Young-diagram inequalities for the SU(4) three-leg triangular strip

For each n ∈ ℤ, the sites aₙ, bₙ and cₙ have four states (colours), P swaps two sites, and

H = Σₙ [2 [P(aₙ, aₙ₊₁) + P(bₙ, bₙ₊₁) + P(cₙ, cₙ₊₁)] + P(aₙ, bₙ) + P(bₙ, cₙ) + P(bₙ, aₙ₊₁) + P(cₙ, bₙ₊₁)].

Bound the ground-state energy per cell, e, in exact rationals.

Bounds are rounded outwards (lower ones down, upper ones up), but values after ≈ are rounded to the nearest. The gap and percentages come from the printed bounds.

Averaged over n, let x = ⟨P(aₙ, aₙ₊₁) + P(cₙ, cₙ₊₁)⟩/2, y = ⟨P(bₙ, bₙ₊₁)⟩ and z = ⟨P(aₙ, bₙ) + P(bₙ, cₙ) + P(bₙ, aₙ₊₁) + P(cₙ, bₙ₊₁)⟩/4, so that e = 4x + 2y + 4z. A block here is two groups of sites, with one coupling inside each and one between them. The sum P(A) of all swaps in a group equals Σ(column − row) over the boxes of its Young diagram, which has at most four rows and is written by row lengths. The swaps across are P(A; B) = P(A ∪ B) − P(A) − P(B), and α⊗β → γ gives the diagrams of A, B and A ∪ B. A block's lowest level, averaged over its images under the lattice's symmetries, is a linear inequality on the means, and a linear program combines these.

Single bonds give x ≥ −1, y ≥ −1 and z ≥ −1, so e ≥ −4 − 2 − 4 = −10. Such blocks of three or four gain nothing in x, y and z alone.

Blocks of five sites:
- P(a₁, b₁, b₂, a₃; a₂) is least for [211]⊗[1] → [2111], at −5 + 2 = −3, so x + z ≥ −3/2 (the last optimum had −2).
- P(b₁, c₁, a₂, b₃; b₂) is least for [211]⊗[1] → [2111], at −5 + 2 = −3, so y + z ≥ −3/2 (was −2).
Then e = 2x + 2(x + z) + 2(y + z) ≥ −2 − 3 − 3 = −8. An optimal point is x = −1, y = −1, z = −1/2.

Blocks of six sites:
- P(b₁, c₁, a₂, c₂, b₃; b₂) is least for [221]⊗[1] → [2211], at −5 + 2 = −3, tied with [311]⊗[1] → [3111], so 2y + 3z ≥ −3 (was −7/2).
Then e = 3x + (x + z) + (2y + 3z) ≥ −3 − 3/2 − 3 = −15/2 = −7.5. An optimal point is x = −1, y = −3/4, z = −1/2.

Bring in the uncoupled p = ⟨P(aₙ, bₙ₊₁) + P(bₙ, cₙ₊₁) + P(bₙ, aₙ₊₂) + P(cₙ, bₙ₊₂)⟩/4 and q = ⟨P(aₙ, aₙ₊₂) + P(cₙ, cₙ₊₂)⟩/2, which must cancel in the end:
- 2P(b₁, c₂, b₃; c₁, b₂) − P(c₁, b₂) is least for [111]⊗[2] → [2111], at 2(−5 + 3 − 1) − 1 = −7, tied with [21]⊗[11] → [2111] and [21]⊗[2] → [221], so 2x + 4y + 3z + 2p ≥ −7.
- P(a₁, b₁, a₂, b₂, a₃) is least in [2111], at −1 − 2 − 3 + 1 = −5, so 2x + y + 4z + 2p + q ≥ −5.
- 2P(b₁, a₂, a₃; a₁, b₂) − P(a₁, b₂) is least for [111]⊗[2] → [2111], at 2(−5 + 3 − 1) − 1 = −7, tied with [21]⊗[11] → [2111] and [21]⊗[2] → [221], so 2x + 2y + 6z − p + 2q ≥ −7.
- 2P(a₁, a₃; a₂) − P(a₁, a₃) is least for [11]⊗[1] → [111], at 2(−3 + 1) − (−1) = −3, tied with [2]⊗[1] → [21], so 4x − q ≥ −3.
Then e = (8/109)(2x + 4y + 3z + 2p) + (10/109)(2x + y + 4z + 2p + q) + (36/109)(2x + 2y + 6z − p + 2q) + (82/109)(4x − q) + (52/109)(2y + 3z) ≥ −56/109 − 50/109 − 252/109 − 246/109 − 156/109 = −760/109 ≈ −6.9725. An optimal point is x = −99/109, y = −108/109, z = −37/109, p = −11/109, q = −69/109.

All two-group blocks of up to six among seven consecutive sites (ordered a₁, b₁, c₁, a₂, …), with 9 unknowns, give e ≥ −6.9339 from 8 inequalities, a separate certificate that is not printed. The uncoupled p and q were picked with hindsight, by trying subsets of the means in this program's certificate.

From above, take products of antisymmetrized blocks. A swap is −1 inside one, and between blocks its mean is the chance of equal colours. Periods of 1, 2, 3 and 4 cells were searched.
- Single sites, repeated every two cells: give colour 1 to a₁, c₁, colour 2 to b₁, colour 3 to a₂, c₂ and colour 4 to b₂. Then x = 0, y = 0 and z = 0, so e ≤ 0.
- Pairs, repeated every four cells: antisymmetrize a₁a₂ in colours {1, 2}, b₁b₂ in colours {3, 4}, c₁c₂ in colours {1, 2}, a₃a₄ in colours {3, 4}, b₃b₄ in colours {1, 2} and c₃c₄ in colours {3, 4}. Then x = (−4×1 + 4×0)/8 = −1/2, y = (−2×1 + 2×0)/4 = −1/2 and z = (12×0 + 4×1/2)/16 = 1/8, so e ≤ −5/2 = −2.5.
- Up to four sites, repeated every four cells: antisymmetrize a₁a₂ in colours {1, 2}, b₁c₁b₂c₂ in a singlet, a₃a₄ in colours {3, 4} and b₃c₃b₄c₄ in a singlet. Then x = (−4×1 + 2×0 + 2×1/4)/8 = −7/16, y = (−2×1 + 2×1/4)/4 = −3/8 and z = (10×1/4 − 6×1)/16 = −7/32, so e ≤ −27/8 = −3.375.

Numerically, weighted clusters of 8 sites certify e ≥ −6.535 (0.9 s for the best cluster tried), and a matrix-product state of bond dimension 32 certifies e ≤ −4.282 (31 s). The gap between the rational bounds −6.9339 (from all two-group blocks) and −27/8 is 3.56, about 52% of the best upper bound's depth below the infinite-temperature energy of 2.5.

The matrix-product state has x = −0.560, y = −0.430, z = −0.296, p = 0.261 and q = 0.077 (uncertified).

With coupling J on the z bonds, e = 4x + 2y + 4Jz. Keep to coupled pairs. Other blocks then matter too:
- P(b₁, c₁, a₂, c₂, a₃; b₂) is least for [221]⊗[1] → [2211], at −5 + 2 = −3, tied with [311]⊗[1] → [3111], so y + 4z ≥ −3.
- 2P(b₁, b₂; c₁) − P(b₁, b₂) is least for [11]⊗[1] → [111], at 2(−3 + 1) − (−1) = −3, tied with [2]⊗[1] → [21], so −y + 4z ≥ −3.

J | optimal x, y, z | e ≥
0 to 3/4 | −1, −1, −1/3 | −6 − (4/3)J
3/4 to 7/4 | −1, −3/4, −1/2 | −11/2 − 2J
7/4 to 3 | −9/10, −3/5, −3/5 | −24/5 − (12/5)J
3 to 8 | −3/4, 0, −3/4 | −3 − 3J